Using the spin of an open shell in a 2-RDM bound: 7 electrons in 6 orbitals of the radical C[C](O)O with its C2–O4 bond stretched to 1.55 Å

The radical C₂H₅O₂ (SMILES C[C](O)O, with its heavy atoms numbered from the left), with its C2–O4 bond stretched from 1.39 to 1.55 Å. Bond lengths in Å: C1–C2 1.49. We keep 7 electrons in 6 atom-centred combinations of ROHF/6-31G orbitals of the doublet, and freeze the other 26. They are 1 = sp(C1→C2), 2 = sp(C2→C1), 3 = sp(O4), 4 = sp(C2→O4), 5 = sp(O4→C2), 6 = sp(C2).

H = Σ h_pq E_pq + ½ Σ (pq|rs)(E_pq E_rs − δ_qr E_ps), where E_pq = a_p†a_q + b_p†b_q, and a and b annihilate up and down electrons. Our bounds are for this finite model, defined by these rounded integrals, with h_pq = h_qp, (pq|rs) = (qp|rs) = (rs|pq) and all others zero. Repulsion integrals under 5 were replaced by their mean field. All energies are in millihartree.
h11 = −2275, h22 = −2997, h33 = −3542, h44 = −3115, h55 = −3637, h66 = −2647, h12 = −497, h13 = −22, h14 = −52, h15 = −40, h16 = −17, h23 = 54, h24 = −160, h25 = 6, h26 = −6, h34 = −68, h35 = −317, h36 = 11, h45 = −363, h46 = −66, h56 = 4
(11|11) = 778, (11|22) = 501, (11|33) = 200, (11|44) = 360, (11|55) = 239, (11|66) = 346, (22|22) = 840, (22|33) = 272, (22|44) = 632, (22|55) = 345, (22|66) = 571, (33|33) = 890, (33|44) = 358, (33|55) = 720, (33|66) = 286, (44|44) = 761, (44|55) = 478, (44|66) = 553, (55|55) = 952, (55|66) = 346, (66|66) = 580
(12|12) = 13, (14|14) = 5, (24|24) = 62, (26|26) = 62, (34|34) = 6, (35|35) = 72, (36|36) = 5, (45|45) = 13, (46|46) = 46
(11|12) = 12, (11|13) = −5, (11|14) = −30, (11|16) = −24, (11|25) = 8, (11|34) = −17, (11|35) = 11, (11|46) = −16, (22|12) = 24, (22|23) = 7, (22|25) = 13, (22|26) = −5, (22|34) = −35, (22|35) = 25, (22|45) = −6, (22|46) = −22, (22|56) = 6, (33|14) = 12, (33|16) = 6, (33|24) = 13, (33|25) = −20, (33|26) = −16, (33|34) = 27, (33|45) = −18, (33|46) = 6, (33|56) = −8, (44|14) = 21, (44|16) = 10, (44|24) = 27, (44|26) = −22, (44|34) = −33, (44|35) = 42, (44|45) = 21, (44|46) = 13, (55|14) = 15, (55|16) = 7, (55|23) = −6, (55|24) = 28, (55|25) = −25, (55|26) = −19, (55|34) = 6, (55|35) = 66, (55|46) = 10, (55|56) = −11, (66|14) = 11, (66|16) = 11, (66|24) = −11, (66|25) = 6, (66|26) = 26, (66|34) = −24, (66|35) = 24, (66|46) = 22, (66|56) = 6
(14|46) = 5, (16|46) = 5, (23|24) = −7, (24|25) = −6, (24|26) = −15, (24|45) = 7, (26|46) = 15, (34|35) = −9, (35|45) = 8, (36|46) = −5

How cheaply can we narrow the window on the energy E of the lowest doublet, and how much comes from its spin alone? The variational 2-RDM (two-electron reduced density matrix) lower bound, or bootstrap, is a semidefinite program. Its unknowns are the one- and two-body moments (expectation values), and it minimizes ⟨H⟩ under conditions that the true state meets. The moments that it finds, the minimizer, need not be those of any state. They can be taken real, and averaged over spin rotations. For an open shell, averaging over rotations makes the program smaller but the bound weaker. We start with the sum rules ⟨N⟩ = 7, ⟨E_pq N⟩ = 7⟨E_pq⟩ and ⟨S²⟩ = ¾, and with ⟨O†O⟩ ≥ 0 for every O that removes two electrons (the P condition), adds two (Q) or moves one (G). Our plan from the start is to take the state with Sz = S in place of the average over rotations. In the first step we compare that with some cheap conditions, and then we set a target for the gap. At each later step we try further conditions, going on to larger ones, up to a limit, if none gains much. We shortlist them by their results, and from that list keep the cheapest that meets the target, or else the cheapest that gains at least two thirds as much as the best.

For orbital 1, say, α1 = a1†a1, β1 = b1†b1, α1′ = 1 − α1, n1 = E11, m1 = 2 − n1, q1 = n1 − 1, S1 is its spin, and s1 projects on single occupation. A configuration lists the number of electrons in each orbital. The upper bound comes from a trial state, here the lowest doublet eigenvector, at −14461.412. Its main configurations, with their weights rounded down, are 112111 31.3%, 112021 19.8%, 022111 11.3%, 202111 11.3%, 022021 8.2%, 202021 6.2%. Numbers are computed in floating point unless they are called proved. Proved bounds are rounded outwards. Unproved energies and gains can be off by 1 in their last digit, as we round them so that they add up. Working uses the printed numbers, an expectation value given without working uses the unrounded moments, and a 0 may be a small number rounded.

Step 1. P, Q and G give −14467.436, which leaves a gap of 6.024. We show a few of the moments, rounded, in units of 10⁻⁴. We mostly pick ones that differ a lot from the trial state's, or that a test below depends on.
moment | meaning | trial state | minimizer
S1·S2 | spin correlation of sp(C1→C2) and sp(C2→C1) | −4244 | −4304
S1·S6 | spin correlation of sp(C1→C2) and sp(C2) | −230 | −427
S2·S6 | spin correlation of sp(C2→C1) and sp(C2) | 215 | 396
S4·S6 | spin correlation of sp(C2→O4) and sp(C2) | 186 | 379
S5·S6 | spin correlation of sp(O4→C2) and sp(C2) | −193 | −325
E42 | an electron from sp(C2→C1) to sp(C2→O4) | 574 | 577
E42² | a pair from sp(C2→C1) to sp(C2→O4) | −62 | −182
Against the trial state, the minimizer changes the terms of H that move no electrons by −7.73. Among the others, it saves most on moving a pair from sp(C2→C1) to sp(C2→O4) (−0.75), then an electron from sp(C2→C1) to sp(C2→O4) (−0.72), then an electron from sp(O4) to sp(O4→C2) (−0.71).

In this step we search separately for inequalities that involve the total spin, and reserve up to two numbered tests for them, even if other kinds of test promise more. To find the other numbered tests, we scan thousands of simple inequalities and equations at the minimizer, and pick a few that it breaks, favouring short ones with a large estimated gain.

(1) While sp(C2) holds one electron, the other orbitals have spin 0 or 1, to make ½ in all. Then S6·S = ½(S² + S6² − (S − S6)²) is ¾ or −¼. So S6·S ≤ ¾ s6.
⟨S6·S⟩ = ⟨¾ s6 + S1·S6 + S2·S6 + S3·S6 + S4·S6 + S5·S6⟩ = ¾(9708) + (−427) + 396 + (−3) + 379 + (−325) = 7301
⟨¾ s6 − S6·S⟩ = ¾(9708) − 7301 = −20, which is impossible. The trial state gives 21.7.

Erdahl's T2 condition is ⟨O†O + OO†⟩ ≥ 0 for any sum O of products of a creator followed by two annihilators. The three-body terms cancel.
(2) This tests the amplitude for moving an electron from sp(C1→C2) to sp(C2→C1) with the T2 operators u = b2†a1a2, v = b1†a1a2 and w = b6†a1a6, writing (u,v) for ⟨u†v + vu†⟩.
(u,u) = ⟨α1α2β2′ + α1′α2′β2⟩ = ⟨½ s2 + ⅔ S1·S2⟩ = ½(5793) + ⅔(−4304) ≈ 27.2
(v,v) = ⟨α1β1′α2 + α1′β1α2′⟩ = ⟨½ s1 + ⅔ S1·S2⟩ = ½(5867) + ⅔(−4304) ≈ 64
(w,w) = ⟨α1α6β6′ + α1′α6′β6⟩ = ⟨½ s6 + ⅔ S1·S6⟩ = ½(9708) + ⅔(−427) ≈ 4569
(u,v) = ⟨b2†b1 − b2†b1α1 − b2†b1α2⟩ = ⟨−½ E21n2 + ½ E21m1⟩ = −½(5000) + ½(4926) = −37
(u,w) = ⟨−a2†b6†b2a6⟩ = ⟨⅔ S2·S6⟩ = ⅔(396) = 264
(v,w) = ⟨−a2†b6†b1a6⟩ = ⟨−⅙ E21 − ⅙ E21q6 − ⅓ E61E26⟩ = −⅙(9718) − ⅙(−100) − ⅓(−4776) = −11
For O = 19u + 10v − w, (O,O) = 361(27.2) + 100(64) + 4569 + 380(−37) − 38(264) − 20(−11) ≈ −3084, which is impossible. The trial state gives 8471.

T1 is like T2, but for products of three annihilators. Braces limit O to some orbitals. Three sets in braces give the orbitals for each of O's three factors. Doublet or quartet limits O to that spin. We can ask that a few orbitals have a positive reduced density matrix, with only the electron numbers and spins that the other orbitals can complete. Its higher moments are new unknowns, shared with any other condition on those orbitals.
A condition's cost is its number of Lagrange multipliers: one for an equation or inequality, and r(r + 1)/2 for each spin block with r rows, which makes 2034 for P, Q and G. Its least eigenvalue is that of its matrix at the current minimizer, in the moments' units, with a row for each distinct product of operators. Its gain is the rise in the bound when we add it and solve again. A density matrix has a row for each allowed state. Higher moments are chosen to make the least eigenvalue as large as possible, even where kept conditions share them.
Instead of averaging over rotations, we can take the member |ψ⟩ of the multiplet with Sz = S. Its up and down moments are then separate unknowns, the sum rules say that N↑ − 4, N↓ − 3 and S₊ = Σ a_p†b_p annihilate it, and each block has one change in Sz instead of one spin.
To search for good orbitals for a type of condition, we estimate the gains of many choices, solve with up to three of the most promising, and list the best. Other candidates may just take the orbitals of a numbered test. In all we solve with 13 conditions, and list 7.
condition | cost | least eigenvalue | gain
(1) for every choice of orbitals | 6 | – | 0.146
quartet T2 on {1,2,6} | 45 | −26 | 0.620
T2 on {4,5,6}†{6}{4,5} | 99 | −80 | 0.713
density matrix of {1,2,6} | 104 | −2.4 | 1.190
(2) for every choice of orbitals | 120 | – | 0.072
T1 on {2,4,5,6} | 220 | −75 | 0.937
P, Q and G for Sz = S | 5772 | – | 4.278
Taking Sz = S gains most in this table, but we put a low cap on the others' cost. Adding all of T1 instead would gain 4.986 at a cost of 2695. As planned, we take Sz = S from now on, and the gap falls to 1.746. We set a target of 0.2.

Step 2.
moment | meaning | trial state | minimizer
α4 − β4 | spin density of sp(C2→O4) | 330 | 397
α5 − β5 | spin density of sp(O4→C2) | −153 | −204
S1·S5 | spin correlation of sp(C1→C2) and sp(O4→C2) | 41 | 92
S2·S4 | spin correlation of sp(C2→C1) and sp(C2→O4) | 55 | 106
E42² | a pair from sp(C2→C1) to sp(C2→O4) | −62 | −121

The negative eigenvalues of the whole T1 matrix, over spin orbitals, add up to −337 in those units, with most weight on products of the orbitals 126 (7%), 124 (7%), 245 (6%) and 125 (6%).

(3) In a doublet, the spins of sp(C1→C2) and sp(O4→C2) are correlated equally along every axis, since S1·S5 − 3 S1z S5z has spin 2, which can't couple ½ to ½.
⟨S1·S5 − 3 S1z S5z⟩ = ⟨−½ α1α5 + ½ β1α5 + ½ α1β5 − a1†b5†b1a5 − ½ β1β5⟩ = −½(3022) + ½(3099) + ½(3018) − (−45) − ½(3281) = −48, which is impossible.

Spin-resolved P, Q and G count only the part of O|ψ⟩ whose spin equals its Sz = M ≥ 0. With O′ = [S₊, O] and O″ = [S₊, O′], its squared norm is ⟨O†O⟩ − ⟨O′†O′⟩/(2M + 2) + ⟨O″†O″⟩/(2(2M + 2)(2M + 3)). The quadrupole sum rules say that all two-body operators of spin 2 have zero expectation in a doublet.
We solve with 10 conditions, and list 7.
condition | cost | least eigenvalue | gain
density matrix of {1,2} | 26 | – | 0.000
T1 on {1,2,6} | 92 | −2.4 | 0.010
quadrupole sum rules | 120 | – | 0.123
T1 on {2}{4,6}{1,2,6} | 168 | −7.7 | 0.099
spin-resolved Q | 786 | −4.7 | 0.039
spin-resolved P | 786 | −4.5 | 0.047
spin-resolved G | 3294 | −14 | 0.356
We keep spin-resolved G, and the gap falls to 1.390.

Step 3.
moment | meaning | trial state | minimizer
α4 − β4 | spin density of sp(C2→O4) | 330 | 355
α6 − β6 | spin density of sp(C2) | 9702 | 9686
S1·S5 | spin correlation of sp(C1→C2) and sp(O4→C2) | 41 | 99
S2·S4 | spin correlation of sp(C2→C1) and sp(C2→O4) | 55 | 108
E42² | a pair from sp(C2→C1) to sp(C2→O4) | −62 | −113

The negative eigenvalues of T1 add up to −241, led by 125 (7%), 124 (6%), 126 (6%) and 145 (6%). Those of T2 add up to −1166, led by 5†12 (3%), 4†12 (3%), 1†12 (3%) and 2†12 (3%).

We solve with 13 conditions, and list 9.
condition | cost | least eigenvalue | gain
T1 on {1,2,6} | 92 | −0.26 | 0.001
quadrupole sum rules | 120 | – | 0.090
density matrix of {1,2,4} | 218 | – | 0.193
T1 on {1,2,4,6} | 620 | −5.6 | 0.162
spin-resolved Q | 786 | −1.2 | 0.023
spin-resolved P | 786 | −1.6 | 0.025
density matrices of {1,2,4}, {1,2,5}, {1,2,6} and {2,4,6} | 872 | – | 0.311
T2 on {1,2,4,5,6}†{1}{1,2,6} | 1370 | −5.6 | 0.055
T1 on {2,4}{1,5,6}{1,2,4,5} | 1496 | −11 | 0.395
We keep the density matrices of {1,2,4}, {1,2,5}, {1,2,6} and {2,4,6}, and the gap falls to 1.079.

Step 4.
moment | meaning | trial state | minimizer
α4 − β4 | spin density of sp(C2→O4) | 330 | 345
α6 − β6 | spin density of sp(C2) | 9702 | 9686
S1·S4 | spin correlation of sp(C1→C2) and sp(C2→O4) | −63 | −103
S1·S5 | spin correlation of sp(C1→C2) and sp(O4→C2) | 41 | 82
E64 | an electron from sp(C2→O4) to sp(C2) | 1166 | 1176
Against the trial state, the minimizer changes the terms of H that move no electrons by −1.23. Among the others, it saves most on moving an electron from sp(C2→O4) to sp(C2) (−0.25), then a pair from sp(C2→C1) to sp(C2→O4) (−0.24), then an electron from sp(O4) to sp(O4→C2) (−0.16).

The negative eigenvalues of T1 add up to −177, led by 125 (7%), 124 (6%), 126 (6%) and 245 (6%). Those of T2 add up to −842, led by 1†12 (3%), 2†12 (3%), 5†12 (3%) and 4†12 (3%).

(4) In a doublet, the spins of sp(C2→C1) and sp(O4→C2) are correlated equally along every axis, since S2·S5 − 3 S2z S5z has spin 2, which can't couple ½ to ½.
⟨S2·S5 − 3 S2z S5z⟩ = ⟨−½ α2α5 + ½ β2α5 + ½ α2β5 − a2†b5†b2a5 − ½ β2β5⟩ = −½(3377) + ½(3225) + ½(3512) − 73 − ½(3234) = −10, which is impossible.

T2′ extends T2 by letting each of its two squares add its own single annihilators, on any of the same orbitals, to O.
We solve with 16 conditions, and list 10.
condition | cost | least eigenvalue | gain
T1 on {1,2,3} | 92 | 4.7 | 0.000
quadrupole sum rules | 120 | – | 0.079
density matrix of {1,2,3} | 218 | – | 0.001
spin-resolved Q | 786 | −1.9 | 0.018
spin-resolved P | 786 | −1.2 | 0.019
T1 on {1}{1,2,4,5}{2,3,4,5,6} | 1350 | −6.3 | 0.270
T1 on {2,4}{1,5,6}{1,2,4,5} | 1496 | −8.0 | 0.194
T2′ on {1,2,3} | 1896 | 2.3 | 0.000
T1 on {1,2,4,5,6} | 2660 | −10 | 0.458
T2′ on {1,2,4,5,6}†{4}{2,5,6} | 3320 | −1.9 | 0.008
We keep T1 on {1,2,4,5,6}, and the gap falls to 0.621.

Step 5.
moment | meaning | trial state | minimizer
α2 − β2 | spin density of sp(C2→C1) | 334 | 341
α6 − β6 | spin density of sp(C2) | 9702 | 9695
S1·S4 | spin correlation of sp(C1→C2) and sp(C2→O4) | −63 | −89
S1·S5 | spin correlation of sp(C1→C2) and sp(O4→C2) | 41 | 68
E53 | an electron from sp(O4) to sp(O4→C2) | 101 | 105

The negative eigenvalues of T1 add up to −75, led by 125 (9%), 126 (6%), 445 (5%) and 112 (5%). Those of T2 add up to −423, led by 1†12 (3%), 2†12 (3%), 5†45 (3%) and 4†45 (3%).

(5) In a doublet, the spins of sp(C1→C2) and sp(C2→O4) are correlated equally along every axis, since S1·S4 − 3 S1z S4z has spin 2, which can't couple ½ to ½.
⟨S1·S4 − 3 S1z S4z⟩ = ⟨−½ α1α4 + ½ β1α4 + ½ α1β4 − a1†b4†b1a4 − ½ β1β4⟩ = −½(1868) + ½(2002) + ½(1754) − 63 − ½(1786) = −12, which is impossible.

We solve with 13 conditions, and list 10.
condition | cost | least eigenvalue | gain
quadrupole sum rules | 120 | – | 0.063
density matrix of {1,3,4} | 218 | – | 0.001
T1 on {2,3,4,5} | 620 | −1.4 | 0.013
spin-resolved P | 786 | −0.36 | 0.004
spin-resolved Q | 786 | −0.54 | 0.013
density matrices of {1,2,3}, {1,3,4}, {1,3,5} and {1,3,6} | 872 | – | 0.002
T1 on {1}{1,2,4,5}{2,3,4,5,6} | 1350 | −3.2 | 0.094
T2 on {1,2,4,5}†{1}{1,2,3,4,6} | 3028 | −1.2 | 0.014
T2 on {1,2,4,5} | 8432 | −0.70 | 0.003
all of T1 | 8610 | −5.9 | 0.455
We keep all of T1, and the gap falls to 0.166.

That meets the target. All three spin-resolved conditions and the quadrupole sum rules, in place of our additions, would leave 1.262. Leaving out each addition in turn would lose 0.013, 0.001, 0.000 and 0.455. So spin-resolved G, the costliest that the target can spare, could now be dropped, which would save 3294 and leave a gap of 0.179. For comparison, P, Q and G for Sz = S would leave 0.179 with all of T1 at a cost of 8610, or 0.005 with all of T2′ at a cost of 109632.

For the conditions that we kept, the Lagrange multipliers write H as a constant plus terms with nonnegative expectation values (a sum-of-squares certificate, too long to print). Rounding them and the trial state, checking in exact arithmetic and rounding the result outwards proves −14461.579 ≤ E ≤ −14461.411.
Evaluating the certificate in the trial state shows where the remaining gap is, rounded so as to add up: 0.002 in P, 0.021 in Q, 0.010 in G, 0.068 in spin-resolved G, 0.001 in the density matrices of {1,2,4}, {1,2,5}, {1,2,6} and {2,4,6} and 0.064 in all of T1. The other condition has under 0.001.